³⁶Cl in the d5/2–s1/2–d3/2 shell model with a quadrupole force

³⁶Cl is modelled as nine protons and eleven neutrons outside an inert ¹⁶O core, in the finite basis of the orbits 0d5/2, 1s1/2 and 0d3/2 at ε = 0, 0.9 and 5.1 MeV. They interact only through the force −0.2 MeV·(r₁r₂/b²)² P₂(cos θ₁₂) between distinct nucleons, for oscillator orbitals of length b. Bound the ground-state energy E, the lowest of 394 levels.

Bounds are rounded outwards (lower ones down, upper ones up). Gaps come from the printed numbers.

Diagonal elements of the interaction V, in MeV:
d5/2–d5/2, J = 0…5: −0.56, −0.37, −0.06, 0.23, 0.28, −0.20
d5/2–s1/2, J = 2, 3: 0.08, −0.40 (T = 0) and −0.08, 0.40 (T = 1)
d5/2–d3/2, J = 1…4: −0.43, 0.15, 0.22, −0.20 (T = 0) and −0.35, −0.04, 0.40, −0.08 (T = 1)
s1/2–s1/2, J = 0, 1: 0, 0
s1/2–d3/2, J = 1, 2: −0.40, −0.08 (T = 0) and 0.40, 0.08 (T = 1)
d3/2–d3/2, J = 0…3: −0.49, −0.10, 0.29, −0.10
Between J = 0 pairs in d5/2, s1/2, d3/2, V ≈ [−0.56, −0.69, −0.17; −0.69, 0, −0.57; −0.17, −0.57, −0.49].

Average over all determinants of protons (d5/2)⁶ (s1/2)² (d3/2)¹, neutrons (d5/2)⁶ (s1/2)² (d3/2)³. Pair counts times means of the unrounded V, isospin 0 then 1, are 21·(−0.080) + 45·0.112 for d5/2–d5/2, 12·(−0.200) + 36·0.200 for d5/2–s1/2, 12·(−0.035) + 36·0.035 for d5/2–d3/2, 4·(−0.200) + 12·0.200 for s1/2–d3/2 and 1.875·(−0.098) + 4.125·0.163 for d3/2–d3/2, with a mean of 0 for the other 6 pairs. With Σε = 24, this centroid, which E can't exceed, is about 35.09.

H is the sum over 190 pairs of V + (ε₁ + ε₂)/19, whose lowest eigenvalues, with their (J, T), are at least −1.176 (0, 1), −1.151 (1, 0), −0.860 (3, 0) and −0.776 (2, 1). So E ≥ 190·(−1.176) ≥ −223.44.

Minimizing ⟨H⟩ over two-body density matrices that obey necessary conditions gives a lower bound. Coupled to good angular momentum, the matrix has 63 entries, with ⟨T²⟩ ≥ 2. D, Q and G require ⟨O†O⟩ ≥ 0 for O = aa, a†a† and a†a, and T1 and T2 require ⟨O†O + OO†⟩ ≥ 0 for a†a†a† and a†a†a, in blocks labelled by the rank and isospin of O. Where a row's optimum clearly violates a block not yet imposed, one is named. The last row gives up isospin averaging, to fix exactly Z = 9 valence protons.
conditions | blocks, largest size | E ≥ | gap | violated eigenvalue | time
D | 10, 5 | −223.326 | 49310% | G(1, 0): −29 | 20 ms
DQ | 20, 5 | 30.807 | 719% | G(1, 0): −0.94 | 30 ms
DG | 22, 8 | 32.322 | 429% | Q(1, 0): −0.12 | 50 ms
DQG | 32, 8 | 33.517 | 201% | T1(1/2, 1/2): −0.039 | 60 ms
+T1 | 45, 22 | 33.553 | 194% | T2(3/2, 1/2): −0.010 | 0.1 s
+T2 | 60, 66 | 33.626 | 180% | – | 0.9 s
+sharp Z | 64, 130 | 34.515 | 9.9% | – | 24 s
From above, Hartree–Fock (0.1 s) gives 34.931 and diagonalization (394 states, 70 ms) gives 34.567. So 34.515 ≤ E ≤ 34.567 MeV, with the lower bound from the +sharp Z row, whose own certificate isn't printed. Gaps to that upper bound are shares of 0.523 MeV, the trial state's gain below the centroid.

In the trial state, the DQG certificate's squares make up its gap of 1.050 MeV (G 83%, Q 17%). Of its 12 G blocks, these matter most. Listed, from unrounded values, are the lowest eigenvalue at the DQ optimum, the MeV lost if the block is dropped, its squares' value in the trial state, and the main transitions in its leading square.
block | eigenvalue | loss | value | transitions
(1, 0) | −0.94 | 1.1 | 0.46 | 72% d5/2→d5/2, 17% s1/2→s1/2, 6% d3/2→d3/2
(3, 0) | −0.94 | 0.34 | 0.37 | 45% d3/2→d5/2, 26% s1/2→d5/2, 23% d3/2→d3/2
(2, 0) | −0.23 | 0.046 | 0.02 | 88% d3/2→d5/2, 9% d3/2→s1/2

The orbits' occupations (uncertified), and the number of pairs in the fullest J = 0 isotriplet, with I the total spin:
optimum | d5/2 | s1/2 | d3/2 | pairs | ⟨I²⟩
DQ | 11.97 | 3.81 | 4.22 | 6.40 | −29.2
DQG | 11.98 | 3.89 | 4.13 | 3.01 | 0.3
+T1 | 11.98 | 3.90 | 4.12 | 3.01 | 0.2
+T2 | 11.98 | 3.91 | 4.11 | 3.01 | 0.03
Hartree–Fock | 12.00 | 3.98 | 4.02 | 3.00 | 8.1
diagonalization | 11.98 | 3.95 | 4.06 | 2.99 | 6.0

The lowest level of each of these spins, with the same H, has these two lower bounds and upper bound:
I | DQG | +T2, proton number fixed exactly | E ≤
0 | 33.57 | 35.28 | 35.47
1 | 33.61 | 34.74 | 34.91
2 | 33.88 | 34.54 | 34.57
3 | 34.50 | 35.01 | 35.04
4 | 35.72 | 36.29 | 38.07
5 | 37.53 | 37.92 | 39.71
6 | 39.78 | 39.92 | 39.93
Above the I = 2 level, I = 1 lies at 0.17 to 0.37, I = 3 lies at 0.44 to 0.50 and I = 0 lies at 0.71 to 0.93 MeV, and I = 4, 5 and 6 lie above it too.